Two-electron density-matrix bounds for H₂BNHCHCH₂, (8e, 8o)

The model geometry is planar Cs, with these bond lengths in Å: C1–C2 1.33; C2–N 1.38; B–N 1.39; C1–H1 1.07; C1–H2 1.08; C2–H3 1.08; N–H4 1.01; B–H5 1.17; B–H6 1.17. Angles: N–C2–C1 124°, B–N–C2 127°, H3–C2–C1 122°, H1–C1–C2 121°, H2–C1–C2 122°, H4–N–C2 112°, H5–B–N 119°, H6–B–N 119°. Dihedrals: B–N–C2–C1 180°, N–C2–C1–H1 180°, H5–B–N–C2 0°. H is the Coulomb Hamiltonian of 8 electrons in the 8 natural orbitals of a ¹A′ CASSCF/cc-pVDZ solution, with 11 inner orbitals (11 a′) kept full. This finite model is defined by its integrals in double precision, and its lower bounds say nothing about the continuum.

Orbitals (Cs labels; main atomic weights):
1 (a′): σ(C1–H1); H1 1s 43%, C1 2p 39%
2 (a′): σ(N–H4); N 2p 48%, H4 1s 37%
3 (a″): π(C2–N, B–N); N 2p 75%, B 2p 15%
4 (a″): π(C1–C2); C1 2p 55%, C2 2p 39%
5 (a″): π*(C1–C2); C2 2p 50%, C1 2p 45%
6 (a″): π*(B–N); B 2p 53%, N 2p 15%, non-valence 31%
7 (a′): σ*(N–H4); H4 1s 56%, N 2p 25%
8 (a′): σ*(C1–H1); H1 1s 52%, C1 2p 24%

The determinant Φ with occupations |22220000⟩ lies at −158.3805 hartree. E is H's lowest singlet eigenvalue, in millihartree (mEh) from there, and −E will be called the correlation energy. How closely does each positivity condition bound E, and what does it forbid?

Energy bounds are rounded outwards (lower ones down, upper ones up). The gaps and percentages that follow come from the printed numbers, and are rounded down where marked ≥.

⟨H⟩ is linear in the one- and two-electron density matrices (the moments), so its minimum under conditions that every state obeys is a lower bound, here certified in interval arithmetic. The minimizing moments are called the optimum. With annihilators a, occupations n = a†a and their total N, ⟨B†B⟩ ≥ 0 for any linear combination B of monomials aa (D), a†a† (Q) or a†a (G). For aaa (T1) or a†aa (T2), the three-electron terms cancel in ⟨B†B + BB†⟩ ≥ 0. The moments are spin-invariant, and obey the sum rules ⟨X(N − 8)⟩ = ⟨XS_z⟩ = 0 for X = 1 or a†a. So the 8 electrons form 10 singlet and 18 triplet pairs, as do the 8 holes. The 580 distinct moments fill blocks of these sizes.
operators | A′ | A″
D, Q, spin 0 | 20 | 16
D, Q, spin 1 | 12 | 16
G, spin 0 | 32 | 32
G, spin 1 | 32 | 32
T1, spin 1/2 | 84 | 84
T1, spin 3/2 | 28 | 28
T2, spin 1/2 | 256 | 256
T2, spin 3/2 | 112 | 112

H couples Φ by V = 131 mEh to a function with occupations |22202000⟩ that lies Δ = 642 above it, so those two alone reach about Δ/2 − √(V² + Δ²/4) = −26. Full CI (900 ¹A′ functions) gives a state Ψ with the leading weights |22220000⟩ 0.933, |22202000⟩ 0.034, |22020200⟩ 0.0068, |02220002⟩ 0.0066, |20220020⟩ 0.0065, |21120110⟩ 0.0044 and occupations 1.982, 1.979, 1.977, 1.925, 0.075, 0.023, 0.021, 0.018. Ψ proves E ≤ −87.0421 and is numerically exact, so a lower bound's gap to that is its own slack. Among cheaper upper bounds, CISD (81 functions) gives −83.0, CISDT (289 functions) gives −83.1 and CISDTQ (611 functions) gives −86.977.

In the ladder, Pauli caps each spin orbital at one electron. An eigenvalue is the least value of a condition's mean square over B with coefficients of norm 1, and the last column has those below −10⁻⁵ of the next two conditions, at each optimum.
conditions | E ≥ | gap | gap over −E | seconds | eigenvalues
D | −6300 | 6212.9579 | 7138% | 0.09 | Q −3.0, G −12
D+Pauli | −4509 | 4421.9579 | 5080% | 0.09 | Q −1.0, G −6.0
DQ | −928 | 840.9579 | 966% | 0.09 | G −3.0, T1 −0.50
DG | −94.67 | 7.6279 | 8.8% | 0.2 | Q −0.027, T1 −0.026
DQG | −91.57 | 4.5279 | 5.2% | 0.2 | T1 −0.0052, T2 −0.0094
DQG+T1 | −87.921 | 0.8789 | 1.0% | 0.5 | T2 −0.0032
DQG+T2 | −87.1698 | 0.1277 | 0.15% | 3.4 | –
DQG+T1+T2 | −87.1698 | 0.1277 | 0.15% | 3.9 | –

D alone lets orbital 1 [σ(C1–H1)] hold 3.95 electrons, and Pauli closes 29% of the D gap.

The D+Pauli optimum violates Q, for example on orbitals 1 [σ(C1–H1)] and 3 [π(C2–N, B–N)]. For B = a†₁↑a†₃↑, B†B = (1−n₁↑)(1−n₃↑) = 1 − n₁↑ − n₃↑ + n₁↑n₃↑ has the rounded mean 0.000 in Ψ, but −0.802 in that optimum. In all, Q closes 81% of the D+Pauli gap. Imposing this inequality alone gives E ≥ −4503, or 0.2% of the gain from Q. All of Q on these 2 orbitals gives E ≥ −3934, or 16% of that gain.

The DQ optimum violates G, for example on orbitals 1 [σ(C1–H1)], 2 [σ(N–H4)] and 7 [σ*(N–H4)]. Take B₁ = a†₁↑a₇↓ and B₂ = a†₁↑a₂↓.
rounded mean of | Ψ | DQ
B₁†B₁ = (1−n₁↑)n₇↓ = n₇↓ − n₁↑n₇↓ | 0.000 | −0.056
B₂†B₂ = (1−n₁↑)n₂↓ = n₂↓ − n₁↑n₂↓ | 0.009 | −0.114
B₁†B₂ = (1 − n₁↑)a†₇↓a₂↓ | 0.000 | 0.584
The last column's −0.114 for B₂ is already impossible, and the cross term makes it worse. For B = B₁ − B₂, ⟨B†B⟩ = −0.056 − 0.114 − 2×0.584 = −1.338, against 0.009 in Ψ. In all, G closes 99.5% of the DQ gap. Imposing this 2×2 block alone gives E ≥ −926, or 0.2% of the gain from G. All of G on these 3 orbitals gives E ≥ −924, or 0.5% of that gain.

The DG optimum violates Q, for example on orbitals 3 [π(C2–N, B–N)], 4 [π(C1–C2)] and 5 [π*(C1–C2)]. Take B₁ = a†₃↑a†₃↓ and B₂ = a†₄↑a†₅↓.
rounded mean of | Ψ | DG
B₁†B₁ = (1−n₃↑)(1−n₃↓) = 1 − n₃↑ − n₃↓ + n₃↑n₃↓ | 0.008 | 0.010
B₂†B₂ = (1−n₄↑)(1−n₅↓) = 1 − n₄↑ − n₅↓ + n₄↑n₅↓ | 0.002 | 0.001
B₁†B₂ = a₃↓a₃↑a†₄↑a†₅↓ = a†₄↑a†₅↓a₃↓a₃↑ | 0.000 | −0.010
In the last column the cross term's size exceeds the Cauchy–Schwarz limit √(0.010×0.001) = 0.003. For B = B₁ + B₂, ⟨B†B⟩ = 0.010 + 0.001 − 2×0.010 = −0.009, against 0.010 in Ψ. In all, Q closes 41% of the DG gap. Imposing this 2×2 block alone gives E ≥ −94.57, or 3.2% of the gain from Q. All of Q on these 3 orbitals gives E ≥ −93.84, or 27% of that gain.

The DQG optimum violates T1, for example on orbitals 1 [σ(C1–H1)], 3 [π(C2–N, B–N)], 4 [π(C1–C2)], 5 [π*(C1–C2)] and 8 [σ*(C1–H1)]. Take B₁ = a₅↓a₄↑a₃↑ and B₂ = a₈↓a₄↑a₁↑ (braces are anticommutators).
rounded mean of | Ψ | DQG
{B₁†, B₁} = n₃↑n₄↑n₅↓ + (1−n₃↑)(1−n₄↑)(1−n₅↓) = 1 − n₃↑ − n₄↑ − n₅↓ + n₃↑n₄↑ + n₃↑n₅↓ + n₄↑n₅↓ | 0.0014 | 0.0010
{B₂†, B₂} = n₁↑n₄↑n₈↓ + (1−n₁↑)(1−n₄↑)(1−n₈↓) | 0.0005 | 0.0000
{B₁†, B₂} = [n₄↑ + (1−n₄↑)]a†₃↑a†₅↓a₈↓a₁↑ = a†₃↑a†₅↓a₈↓a₁↑ | 0.0000 | −0.0013
In the last column B₂ has a mean square of about zero, which by Cauchy–Schwarz leaves no room for such a cross term. For B = B₁ + B₂, ⟨B†B + BB†⟩ = 0.0010 + 0.0000 − 2×0.0013 = −0.0016, against 0.0019 in Ψ. In all, T1 closes 81% of the DQG gap. Imposing this 2×2 block alone gives E ≥ −91.55, or 0.5% of the gain from T1. All of T1 on these 5 orbitals gives E ≥ −90.59, or 27% of that gain.

The DQG optimum violates T2, for example on orbitals 3 [π(C2–N, B–N)], 4 [π(C1–C2)] and 6 [π*(B–N)]. Take B₁ = a†₄↓a₆↑a₃↑ and B₂ = a†₃↓a₆↑a₃↑.
rounded mean of | Ψ | DQG
{B₁†, B₁} = n₃↑(1−n₄↓)n₆↑ + (1−n₃↑)n₄↓(1−n₆↑) = n₄↓ − n₃↑n₄↓ + n₃↑n₆↑ − n₄↓n₆↑ | 0.0011 | 0.0003
{B₂†, B₂} = n₃↑(1−n₃↓)n₆↑ + (1−n₃↑)n₃↓(1−n₆↑) | 0.0015 | 0.0002
{B₁†, B₂} = −[n₃↑n₆↑ − (1−n₃↑)(1−n₆↑)]a†₃↓a₄↓ = (1 − n₃↑ − n₆↑)a†₃↓a₄↓ | −0.0005 | −0.0014
In the last column the cross term's size exceeds the Cauchy–Schwarz limit √(0.0003×0.0002) = 0.0002. For B = B₁ + B₂, ⟨B†B + BB†⟩ = 0.0003 + 0.0002 − 2×0.0014 = −0.0023, against 0.0016 in Ψ. In all, T2 closes 97% of the DQG gap. Imposing this 2×2 block alone gives E ≥ −91.53, or 0.9% of the gain from T2. All of T2 on these 3 orbitals gives E ≥ −91.43, or 3.2% of that gain.

T2 closes 85% of the DQG+T1 gap. Its eigenvalue −0.0032 at that optimum belongs to B = 0.51 n₈↑a₁↑ + 0.47 n₈↓a₁↑ − 0.43 n₁↓a₁↑ − 0.22 a†₅↑a₈↑a₄↑ + 0.15 n₇↑a₂↑ + …

The optima's moments, here and above, are uncertified. In this selection, n with no arrow counts both spins.
rounded mean of | Ψ | DQG+T1+T2 | DQG+T1 | DQG | DQ
n₁ | 1.982 | 1.982 | 1.982 | 1.980 | 1.000
n₂ | 1.979 | 1.979 | 1.979 | 1.978 | 1.000
n₃ | 1.977 | 1.977 | 1.976 | 1.974 | 1.000
n₄ | 1.925 | 1.925 | 1.925 | 1.922 | 1.000
n₅ | 0.075 | 0.075 | 0.076 | 0.078 | 1.000
n₆ | 0.023 | 0.024 | 0.024 | 0.026 | 1.000
n₇ | 0.021 | 0.021 | 0.021 | 0.022 | 1.000
n₈ | 0.018 | 0.018 | 0.018 | 0.020 | 1.000
a†₅↑a†₅↓a₄↓a₄↑ | −0.182 | −0.182 | −0.182 | −0.183 | −0.006
a†₆↑a†₆↓a₃↓a₃↑ | −0.084 | −0.085 | −0.085 | −0.091 | 0.006
a†₈↑a†₈↓a₁↓a₁↑ | −0.083 | −0.083 | −0.083 | −0.087 | −0.017

So −87.1698 ≤ E ≤ −87.0421. CISD provably holds at least 83.0/91.57 ≥ 90.6% of the correlation energy by DQG, and 83.0/87.1698 ≥ 95.2% by DQG+T1+T2.